Order of two Bloch levels at M in a hexagonal lattice with space group P3̄m1

A particle in the infinite continuum has H = −∇² + V, with

V = 0.6 C₁ + 0.5 C₂
C₁ = cos(x − z) + cos(y + z) + cos(x − y + z)
C₂ = cos 2z

The coordinates are the phases bᵢ·r of the cell's reciprocal basis, so ∇² = ∂x² + ∂x∂y + ∂y² + 0.5∂z², with energies in units of ħ²b₁²/2m. Reciprocal vectors G = (h, j, l) have integer entries, and |G|² = h² + hj + j² + 0.5l².

At Bloch vector k = (1/2, 0, 0), sector A is even under (x, y, z) → (−x, −y, −z) and (x, x − y, z). Sector B is even under (x, x − y, z), and odd under (−x, −x + y, −z). Bound their lowest levels, E_A and E_B, and Δ = E_B − E_A.

Bounds are rounded outwards (lower ones down, upper ones up). Percentages, and bounds on Δ for this V, come from the printed numbers.

Term by term V ≥ −(0.6×3 + 0.5×1) = −2.3, and subdividing the cell proves V ≥ v = −2.18.

Sector A has symmetrized waves of kinetic energy 0.25, 0.75, 0.75, …, of which twelve are needed.

function | kinetic energy t | mean square
f₁ = cos(x/2) | 0.25 | 1/2
f₂ = cos(x/2 + z) | 0.75 | 1/2
f₃ = cos(x/2 − z) | 0.75 | 1/2
f₄ = cos(x/2 − y) cos z | 1.25 | 1/4
f₅ = cos(3x/2 − y) + cos(x/2 + y) | 1.75 | 1
f₆ = cos(3x/2 − y + z) + cos(x/2 + y + z) | 2.25 | 1
f₇ = cos(x/2 + 2z) | 2.25 | 1/2
f₈ = cos(x/2 − 2z) | 2.25 | 1/2
f₉ = cos(3x/2 − z) | 2.75 | 1/2
f₁₀ = cos(x/2 − y) cos 2z | 2.75 | 1/4
f₁₁ = cos(3x/2 − 2z) | 4.25 | 1/2
f₁₂ = cos(x/2 − 3z) | 4.75 | 1/2

C₁f₁ = (1/2) f₃ + f₄ + (1/2) f₆ + (1/2) f₉
C₂f₁ = (1/2) f₇ + (1/2) f₈
Vf₁ = 0.3 f₃ + 0.6 f₄ + 0.3 f₆ + 0.25 f₇ + 0.25 f₈ + 0.3 f₉
C₁f₃ = (1/2) f₁ + (1/2) f₅ + f₁₀ + (1/2) f₁₁
C₂f₃ = (1/2) f₂ + (1/2) f₁₂
Vf₃ = 0.3 f₁ + 0.25 f₂ + 0.3 f₅ + 0.6 f₁₀ + 0.3 f₁₁ + 0.25 f₁₂

So f₁ has energy θ = 0.25, and squared couplings (after normalization) w₃ = 0.3² = 0.09, w₄ = 0.6²/2 = 0.18, w₆ = 0.3²×2 = 0.18, w₇ = 0.25² = 0.0625, w₈ = 0.25² = 0.0625 and w₉ = 0.3² = 0.09. Orthogonal to f₁ and f₃, H ≥ t + v ≥ 0.75 − 2.18 = −1.43. So E = −1.47 is a lower bound if the Schur complement of H − E on f₁ and f₃ is nonnegative. Each other function lowers that by at most the product of its couplings over t + v − E, which leaves 1/2 × [[a, b], [b, c]], with
a = 1.72 − 0.18/0.54 − 0.305/1.54 − 0.09/2.04 ≥ 1.144
c = 2.22 − 0.0625/0.04 − 0.18/1.04 − 0.18/2.04 − 0.09/3.54 − 0.0625/4.04 ≥ 0.355
b = 0.3
As a > 0 and ac ≥ b², E_A ≥ −1.47. From above, f₁ + u f₃ has energy (0.25 + 0.6 u + 0.75 u²)/(1 + u²), and u = −0.47 gives E_A ≤ 0.11.

Sector B starts at t = 0.25, 0.75, 0.75, …, of which twelve are needed.

function | t | mean square
g₁ = sin(x/2) | 0.25 | 1/2
g₂ = sin(x/2 + z) | 0.75 | 1/2
g₃ = sin(x/2 − z) | 0.75 | 1/2
g₄ = cos(x/2 − y) sin z | 1.25 | 1/4
g₅ = sin(3x/2 − y) + sin(x/2 + y) | 1.75 | 1
g₆ = sin(3x/2 − y + z) + sin(x/2 + y + z) | 2.25 | 1
g₇ = sin(x/2 + 2z) | 2.25 | 1/2
g₈ = sin(x/2 − 2z) | 2.25 | 1/2
g₉ = sin(3x/2 − z) | 2.75 | 1/2
g₁₀ = cos(x/2 − y) sin 2z | 2.75 | 1/4
g₁₁ = sin(3x/2 − 2z) | 4.25 | 1/2
g₁₂ = sin(x/2 − 3z) | 4.75 | 1/2

C₁g₁ = −(1/2) g₃ − g₄ + (1/2) g₆ + (1/2) g₉
C₂g₁ = (1/2) g₇ + (1/2) g₈
Vg₁ = −0.3 g₃ − 0.6 g₄ + 0.3 g₆ + 0.25 g₇ + 0.25 g₈ + 0.3 g₉
C₁g₃ = −(1/2) g₁ + (1/2) g₅ − g₁₀ + (1/2) g₁₁
C₂g₃ = (1/2) g₂ + (1/2) g₁₂
Vg₃ = −0.3 g₁ + 0.25 g₂ + 0.3 g₅ − 0.6 g₁₀ + 0.3 g₁₁ + 0.25 g₁₂

Here θ = 0.25, and w₃ = 0.3² = 0.09, w₄ = 0.6²/2 = 0.18, w₆ = 0.3²×2 = 0.18, w₇ = 0.25² = 0.0625, w₈ = 0.25² = 0.0625 and w₉ = 0.3² = 0.09. Keeping g₁ and g₃, with E = −1.47 below 0.75 − 2.18:
a = 1.72 − 0.18/0.54 − 0.305/1.54 − 0.09/2.04 ≥ 1.144
c = 2.22 − 0.0625/0.04 − 0.18/1.04 − 0.18/2.04 − 0.09/3.54 − 0.0625/4.04 ≥ 0.355
b = −0.3
As a > 0 and ac ≥ b², E_B ≥ −1.47. From above, g₁ + u g₃ has energy (0.25 − 0.6 u + 0.75 u²)/(1 + u²), and u = 0.47 gives E_B ≤ 0.11.

So far −1.58 ≤ Δ ≤ 1.58, which leaves the order open. Now let P project on a sector's n functions of least kinetic energy, listed above or not. Ritz's upper bound ignores the rest. Schur's lower bound keeps the couplings to them, but lowers V to −2.18 among them. Aronszajn's lowers W = V + 2.18 ≥ 0 to WP(PWP)⁻¹PW, and also bounds the second level, which Temple's inequality needs.

sector | n | Ritz (upper) | Schur | Aronszajn | Temple | (upper − best lower)/splitting | time
A | 1 | 0.25 | −1.51 | −1.45 | no bound | 4806% | 4 ms
A | 4 | 0.04 | −1.12 | −1.01 | no bound | 2969% | 4 ms
A | 11 | −0.16 | −0.41 | −0.36 | −3.56 | 565% | 5 ms
A | 30 | −0.2545 | −0.2601 | −0.2598 | −0.3634 | 15% | 7 ms
A | 68 | −0.25851 | −0.25863 | −0.25862 | −0.26255 | 0.31% | 14 ms
A | 152 | −0.25860344 | −0.25860402 | −0.25860401 | −0.25864165 | 0.0016% | 38 ms
B | 1 | 0.25 | −1.51 | −1.45 | no bound | 4806% | 4 ms
B | 3 | 0.10 | −1.12 | −1.01 | no bound | 3138% | 4 ms
B | 10 | −0.21 | −0.40 | −0.37 | −0.79 | 452% | 5 ms
B | 23 | −0.282 | −0.300 | −0.299 | −0.380 | 48% | 7 ms
B | 52 | −0.29358 | −0.29408 | −0.29405 | −0.29911 | 1.3% | 11 ms
B | 117 | −0.2939722 | −0.2939741 | −0.2939740 | −0.2940126 | 0.0051% | 31 ms
B | 261 | −0.29397382 | −0.29397383 | −0.29397384 | −0.29397386 | 2.8×10⁻⁵% | 0.2 s

Hence −0.03537039 ≤ Δ ≤ −0.03536981, and B is lower. Among all the levels at this k (uncertified), E_A is band 2 and E_B is band 1.

First-order perturbation theory gives Δ = 0, missing the splitting. Second order gives 0.25 − 0.09/0.5 − 0.18/1 − 0.305/2 − 0.09/2.5 ≈ −0.2985 for A, which is provably too low, by about 113% of |Δ|. For B it gives 0.25 − 0.09/0.5 − 0.18/1 − 0.305/2 − 0.09/2.5 ≈ −0.2985, which is provably too low, by about 13% of |Δ|.

By Hellmann–Feynman, ⟨C⟩ is a level's slope in that term's amplitude. Every term has mean 0 in f₁ and g₁. The means in the converged states are uncertified.

term | mean in state A | in state B
C₁ | −1.36 | −1.35
C₂ | −0.38 | −0.36

Removing any one term leaves a proved |Δ| ≤ 0.000001.